Bose–Bose mixture on the square bilayer at filling 1/4 + 1/4

Each site of the infinite square bilayer (one layer directly above the other) holds any number of bosons a and b, with n = n_a + n_b. A site has 4 in-plane bonds and 1 interlayer bond.
H = −Σ_in-plane K_ij − 2 Σ_interlayer K_ij + Σ u_i, with K_ij = a_i†a_j + b_i†b_j + h.c. and u = 3n_a(n_a − 1) + 3n_b(n_b − 1) + 3n_a n_b.
Bound e, the lowest energy per site at mean density ⟨n_a⟩ = 1/4 and ⟨n_b⟩ = 1/4.

Bounds and percentage ranges are rounded outwards (lower ends down, upper ends up). Gaps and other percentages come from the printed numbers.

Anderson's bound writes H as a sum of overlapping cluster Hamiltonians h, each at least its lowest level. A chemical potential handles the density: replacing u by v = u + 5n shifts e by 2.5. Each h conserves N = Σ n, so small N can be diagonalized (levels at or near the minimum are rounded down, to certified floors). For the tail of large N, h is bounded by a sum of one-site floors, since ±K_ij ≤ n_i + n_j, and minimizing over the composition gives u ≥ (9/4)n² − 3n.
An in-plane bond has h = −K₁₂ + (1/6)(v₁ + v₂). On |a, b⟩, |ab, 0⟩ (symmetrized) it is [5/3, −2; −2, 13/6]. For N = 0…2 the lowest levels, with their (N_a, N_b), are 0, −0.1667 (1, 0), −0.099 (1, 1). For whole n the floor is 0.375n² − (2/3)n ≥ 0.46n − 113/150 on each end, so h ≥ 0.46N − 113/75, which is at least −0.1267 from N = 3 on.
An interlayer bond has 2 times the h of an in-plane bond.
So e ≥ −2.5 + 2 × (−0.1667) + 1/2 × (−0.3334) ≥ −3.001.

For the star of bonds around a site, let h be 0.56u + 2.37n at the centre, plus the mean of 0.3u + 1.59n − 2K over its 4 in-plane neighbours, plus 0.14u + 0.82n − K for its interlayer neighbour. For N = 0…6 the lowest levels, with their (N_a, N_b), are 0, −0.218 (1, 0), −0.345 (1, 1), −0.3466 (2, 1), −0.29 (2, 2), −0.133 (3, 2), 0.076 (3, 3), and none is below 0.379 from there to N = 12. For whole n the floor is 1.26n² − 2.31n ≥ 0.6n − 1.65 on the centre, 0.16875n² − 0.3275n ≥ 0.6n − 1.26375 on each of 4 tips and 0.315n² − 0.6n ≥ 0.6n − 1.14 on one tip, so h ≥ 0.6N − 7.845, which is at least −0.045 from N = 13 on. The stars add up to H with u replaced by u + 4.78n, so e ≥ −2.39 − 0.3466 ≥ −2.737.

Trial states bound e from above. The best Gutzwiller product of one-site states that was found has probabilities P(0), P(1), … ≈ 0.570, 0.364, 0.062, 0.004, <0.001, … with |⟨a⟩| = 0.49 and |⟨b⟩| = 0.49. From its unrounded amplitudes, on-site energy 0.316 and hopping −2.8999 give e ≤ −2.583. Products of clusters of 2 sites, holding all the interlayer bonds, give −2.593.

In the table, a cluster's bonds first have equal weights within a class, each with its share of its ends. Then each u, n_a, n_b and bond gets its own weight. The chemical potential is optimized for every entry. Sectors up to the listed N (lower for a row's smaller clusters) are certified one by one, on symmetric states, which hold the lowest level by Perron–Frobenius. Gaps from the reweighted bounds to −2.593 are relative to T = 2.90, the size of the hopping energy in the cluster product.
clusters | sites | N ≤ | states in the largest sector | e ≥ (equal) | e ≥ (reweighted) | gap | seconds
bonds | 2, 2 | 18 | 50 | −3.001 | −3.001 | 14% | 1
pairs of adjacent bonds of one class + interlayer bonds | 3, 2 | 5 | 32 | −2.903 | −2.862 | 9.3% | 0.2
4-rings | 4, 4 | 6 | 100 | −2.840 | −2.839 | 8.5% | 0.4
stars | 6 | 13 | 22628 | −2.738 | −2.737 | 5.0% | 26

For the stars, leaving the weights of n or of u unoptimized gives −2.737 or −2.738. With all weights free, also making equivalent sites agree on every P(n) up to n = 4 adds nothing visible. At the reweighted optimum (−2.737) the 6-site cluster has N = 3, and P(n) ≈ 0.555, 0.392, 0.052, 0.001, <0.001, … on a site of degree 5, against 0.568, 0.368, 0.060, 0.004, <0.001, … in the cluster product. Thus −2.737 ≤ e ≤ −2.593, and the Gutzwiller bound is too high by 0.34% to 5.4% of T.

With the hopping scaled by s, using reweighted 4-rings:
s | e ≥ | Gutzwiller e ≤
1/4 | −0.641 | −0.507
1/2 | −1.361 | −1.163
3/4 | −2.097 | −1.864
5/4 | −3.585 | −3.312
3/2 | −4.331 | −4.047
2 | −5.827 | −5.525
As e is concave in s, the true hopping energy at s = 1 is at least (−5.827 + 2.593)/1 = −3.234 and at most (−2.593 + 0.641)/0.75 < −2.602.